Which solvable potential comes closest to the log-cosh potential?

In the continuum in three dimensions, H = −∇² + V(r) (ħ = 1, mass ½), with V(r) = 3 ln(cosh(r)). With n radial nodes, bound the levels (n = 0, ℓ = 0), (n = 0, ℓ = 2), (n = 1, ℓ = 1) and (n = 2, ℓ = 0) by pointwise comparison with solvable potentials. Errors, in brackets, are relative to the kinetic energy.

Bounds are rounded outwards (lower ones down, upper ones up). Errors and the gap come from the printed numbers.

Let U be V plus the centrifugal term. If U − W ≥ c everywhere, min–max puts each level above c plus W's level, and U − W ≤ c puts it below. Each c is proved in interval arithmetic, for rounded parameters. Only some of the forms tried are listed. On each side the last is the best, leaving aside any that barely improves on a simpler one. Errors are measured from the middle of the node count's interval.

For n = 0, ℓ = 0, U = 3 ln(cosh(r)), and a validated node count gives 3.2113 < E < 3.2114, with a kinetic energy near 1.43.
- The Coulomb form, W = s(s − 1)/r² − b/r, has the level −b²/(2n + 2s)². With s = 1 and b = 2.09: W = −2.09/r and U − W ≥ 3.387, tightest at r ≈ 0.97. Adding −(2.09/2)² ≈ −1.092 gives E ≥ 2.29 (64%).
- The Pöschl–Teller form, W = α²s(s − 1)/sinh²(αr) − α²b(b + 1) sech²(αr), has the level −α²(b − s − 2n)² if b > s + 2n. With α = 0.37, s = 0.99 and b = 7.99: W = −0.00135531/sinh²(0.37r) − 9.83354069 sech²(0.37r) and U − W ≥ 9.9006, tightest at r ≈ 0.59 and 1.7. Adding −(0.37·7)² ≈ −6.7081 gives E ≥ 3.192 (1.4%).
- From below, the search found no gain from moving s away from 1 in the Coulomb form.
- The oscillator form, W = s(s − 1)/r² + b²r², has the level b(4n + 2s + 1). With s = 1 and b = 1.02: W = 1.0404r² and U − W ≤ 0.283, tightest at r ≈ 1.2. Adding 1.02·3 ≈ 3.060 gives E ≤ 3.35 (9.7%).
- From above, the search found no gain from moving s away from 1 in the oscillator form.
The gap is 11%. This is how far the two best curves lie from U:
r | 0.3 | 0.63 | 1.1 | 1.7 | 2.3
probability inside r | 2% | 15% | 50% | 86% | 98%
Pöschl–Teller, below | 0.055 | 0.002 | 0.012 | 0.0002 | 0.082
oscillator, above | 0.244 | 0.136 | 0.006 | 0.171 | 0.936

For n = 0, ℓ = 2, U = 3 ln(cosh(r)) + 6/r², and a validated node count gives 6.8541 < E < 6.8542, with a kinetic energy near 2.86.
- Coulomb, with s = 3 and b = 9.7: W = 6/r² − 9.7/r and U − W ≥ 8.787, tightest at r ≈ 1.8. Adding −(9.7/6)² ≈ −2.614 gives E ≥ 6.17 (24%).
- Pöschl–Teller, with α = 0.27, s = 2.92 and b = 13.3: W = 0.40870656/sinh²(0.27r) − 13.864851 sech²(0.27r) and U − W ≥ 14.6887, tightest at r ≈ 1.3. Adding −(0.27·10.38)² ≈ −7.8546 gives E ≥ 6.834 (0.70%).
- Oscillator, with s = 3 and b = 0.842: W = 6/r² + 0.708964r² and U − W ≤ 1.141, tightest at r ≈ 2.0. Adding 0.842·7 ≈ 5.894 gives E ≤ 7.04 (6.5%).
- The trigonometric Rosen–Morse form, W = s(s − 1)α²/sin²(αr) − bα cot(αr), has the level −b²/(2n + 2s)² + α²(n + s)² inside a wall at π/α. With α = 0.52, s = 3.94 and b = 10.8: W = 3.13220544/sin²(0.52r) − 5.616 cot(0.52r) and U − W ≤ 4.5872, tightest at r ≈ 1.3 and 2.6. Adding 2.0488² − (10.8/7.88)² ≈ 2.3192 gives E ≤ 6.907 (1.8%).

For n = 1, ℓ = 1, U = 3 ln(cosh(r)) + 2/r², and a validated node count gives 8.2211 < E < 8.2212, with a kinetic energy near 3.30.
- Coulomb, with s = 2 and b = 9.74: W = 2/r² − 9.74/r and U − W ≥ 8.808, tightest at r ≈ 1.8. Adding −(9.74/6)² ≈ −2.635 gives E ≥ 6.17 (62%).
- Pöschl–Teller, with α = 0.27, s = 1.97 and b = 13.7: W = 0.13930461/sinh²(0.27r) − 14.681331 sech²(0.27r) and U − W ≥ 15.0741, tightest at r ≈ 0.77 and 2.9. Adding −(0.27·9.73)² ≈ −6.9017 gives E ≥ 8.172 (1.5%).
- Oscillator, with s = 2 and b = 0.782: W = 2/r² + 0.611524r² and U − W ≤ 1.623, tightest at r ≈ 2.4. Adding 0.782·9 ≈ 7.038 gives E ≤ 8.67 (14%).
- Trigonometric Rosen–Morse, with α = 0.55, s = 2.91 and b = 8.81: W = 1.68132525/sin²(0.55r) − 4.8455 cot(0.55r) and U − W ≤ 5.074, tightest at r ≈ 0.90 and 3.0. Adding 2.1505² − (8.81/7.82)² ≈ 3.355 gives E ≤ 8.43 (6.3%).

For n = 2, ℓ = 0, U = 3 ln(cosh(r)), and a validated node count gives 9.573 < E < 9.574, with a kinetic energy near 3.76.
- Pöschl–Teller, with α = 0.26, s = 0.98 and b = 14.8: W = −0.00132496/sinh²(0.26r) − 15.807584 sech²(0.26r) and U − W ≥ 15.981, tightest at r ≈ 0.49 and 3.2. Adding −(0.26·9.82)² ≈ −6.519 gives E ≥ 9.46 (3.0%).
- Trigonometric Rosen–Morse, with α = 0.58, s = 1.94 and b = 6.59: W = 0.61345904/sin²(0.58r) − 3.8222 cot(0.58r) and U − W ≤ 5.779, tightest at r ≈ 0.58 and 3.4. Adding 2.2852² − (6.59/7.88)² ≈ 4.523 gives E ≤ 10.31 (20%).
- Oscillator, with s = 1 and b = 0.739: W = 0.546121r² and U − W ≤ 2.054, tightest at r ≈ 2.7. Adding 0.739·11 ≈ 8.129 gives E ≤ 10.19 (16%).

By these comparisons, the step from (n = 0, ℓ = 2) up to (n = 1, ℓ = 1) is between 1.26 and 1.60, which proves their order.